Zero-range trimers of one atom each of ⁸⁸Sr, ⁴⁰K and ⁷Li

One atom each of ⁸⁸Sr, ⁴⁰K and ⁷Li are at rest in the continuum, with orbital angular momentum L = 0. Units are such that ħ²/2m = 7/88, 7/40 and 1. The ⁸⁸Sr–⁴⁰K, ⁸⁸Sr–⁷Li and ⁴⁰K–⁷Li pairs have zero-range s-wave forces, which act only while the third particle's wave number q is below Λ = 1. The scattering length is a₁ = −20, −100, −1000, ∞, 5000, 100 or 10 for the first, with a₂ = −50 and a₃ = 30. Enclose the trimers' energies E = −B.

Bounds and ranges are rounded outwards (lower ends down, upper ends up), with λ and each entry of Schur's maximum rounded up. Percentage excesses come from the printed bounds.

Counting levels. Below the dimer threshold, the number of levels under −B equals the number of eigenvalues above 1 of the Skorniakov–Ter-Martirosian kernel K(q, q′) on 0 < q < Λ (Birman–Schwinger). With k = ħ²/2m, a pair ij and its spectator l have kinetic energy κp² + νq², where κ = kᵢ + kⱼ and ν = kₗ + kᵢkⱼ/κ, and d(q) is the pair's inverse scattering amplitude. Passing a particle k from a pair κ to a pair κ′ contributes w/(π sin φ) times the Legendre function Q₀(z) = artanh(1/z), where sin φ = k/√(κκ′) and w counts the exchanges:
⁸⁸Sr–⁴⁰K has κ = 14/55 and ν = 135/128, so d₁(q) = √(4.143q² + (55/14)B) − 1/a₁;
⁸⁸Sr–⁷Li has κ = 95/88 and ν ≈ 0.2487, so d₂(q) = √(0.2304q² + (88/95)B) − 1/a₂;
⁴⁰K–⁷Li has κ = 47/40 and ν ≈ 0.2285, so d₃(q) = √(0.1945q² + (40/47)B) − 1/a₃;
w = 1 and sin φ ≈ 0.1517 give K₁₂ ≈ 2.098 Q₀[((95/88)q² + (14/55)q′² + B)/((7/44)qq′)]/√(d₁(q) d₂(q′));
w = 1 and sin φ ≈ 0.3200 give K₁₃ ≈ 0.9947 Q₀[((47/40)q² + (14/55)q′² + B)/((7/20)qq′)]/√(d₁(q) d₃(q′));
w = 1 and sin φ ≈ 0.8879 give K₂₃ ≈ 0.3585 Q₀[((47/40)q² + (95/88)q′² + B)/(2qq′)]/√(d₂(q) d₃(q′)).
K is symmetric, and its other blocks vanish. These decimals are rounded, and everything is calculated from the unrounded κ, ν and sin φ.

Scale invariance. At B = 1/a = 0 and without the cut-off, each block multiplies q^(is − 1/2) by 2w sinh(φs)/[s sin 2φ cosh(πs/2)], with q measured in units of √κ. At s = 0 these form the matrix [0, 1.0156, 1.0744; 1.0156, 0, 2.6752; 1.0744, 2.6752, 0], whose top eigenvalue is at most λ = 3.331. It falls to 1 at s₀ ∈ [1.36205, 1.36206], so when every a is infinite there is an Efimov tower, with energy ratios tending to exp(2π/s₀) ≈ 100.8. Since Q₀ is positive and falls as B grows, Schur's test rules out levels below −B if d(q) ≥ λq√(ν/κ) for all q < Λ. Take a₁ = −100, where the threshold is at B ≈ 0.001306. The worst q is Λ, so B ≤ max of κ(λΛ√(ν/κ) + 1/a)² − νΛ², that is of 10.7, 2.45 and 2.43.

Sharper tests. A trace of K² or K⁴ below 1 also excludes levels. For two-sided bounds, K is interpolated at n Gauss points on each of about 8 panels (more at shallower depths). Analyticity bounds the error in the Hilbert–Schmidt norm by a δ ∝ 3⁻ⁿ, and no eigenvalue moves by more. For the lowest level:
test | B ≥ | B ≤ | its excess over the best lower bound | time
Schur's test | – | 10.7 | 20107% | <0.01 s
tr K² < 1 | – | 0.102 | 93% | 0.2 s
tr K⁴ < 1 | – | 0.0674 | 27% | 0.2 s
n = 7, δ ≈ 0.093 | 0.038 | 0.073 | 38% | 0.2 s
n = 10, δ ≈ 0.0034 | 0.0523 | 0.0536 | 1.2% | 0.3 s
n = 14, δ ≈ 4.2×10⁻⁵ | 0.052945 | 0.052961 | 0.015% | 0.4 s
n = 19, δ ≈ 1.7×10⁻⁷ | 0.05295296 | 0.05295311 | 0.00028% | 0.5 s
At that level K's largest eigenvalues in size are about 1.000, −0.825, −0.181, 0.175 and −0.159; all but the 1 are slack in the traces. The leading eigenvector is 15% ⁸⁸Sr–⁴⁰K, 42% ⁸⁸Sr–⁷Li and 43% ⁴⁰K–⁷Li. As the depth below threshold shrinks, the three highest eigenvalues rise (uncertified; the trace runs over all, unrounded):
depth | first | second | third | tr K²
5 | 0.0215 | 9.1×10⁻⁵ | 6.4×10⁻⁷ | 0.0008000
0.5 | 0.2661 | 0.0147 | 0.00128 | 0.1216
0.05 | 1.012 | 0.1794 | 0.0442 | 1.818
0.005 | 1.763 | 0.5450 | 0.1913 | 5.958
0.0005 | 2.224 | 0.8908 | 0.3613 | 10.33
5×10⁻⁶ | 2.522 | 1.136 | 0.4853 | 14.16
5×10⁻⁸ | 2.559 | 1.166 | 0.4997 | 14.69

The spectrum, with n = 19 (14 for the last column) and up to five levels. Depths are measured from the threshold.
a₁ | threshold B | depths of the levels | any other is shallower than
−20 | 0.001306 | [0.05072, 0.05073]; [0.0001339, 0.0001340] | 1×10⁻⁷
−100 | 0.001306 | [0.05164, 0.05165]; [0.0001577, 0.0001578] | 1×10⁻⁷
−1000 | 0.001306 | [0.05186, 0.05187]; [0.0001651, 0.0001652] | 1×10⁻⁷
∞ | 0.001306 | [0.05189, 0.05190]; [0.0001660, 0.0001661] | 1×10⁻⁷
5000 | 0.001306 | [0.05189, 0.05190]; [0.0001662, 0.0001663] | 1×10⁻⁷
100 | 0.001306 | [0.05214, 0.05215]; [0.0001759, 0.0001760] | 1×10⁻⁷
10 | 0.002545 | [0.05341, 0.05342] | 3×10⁻⁷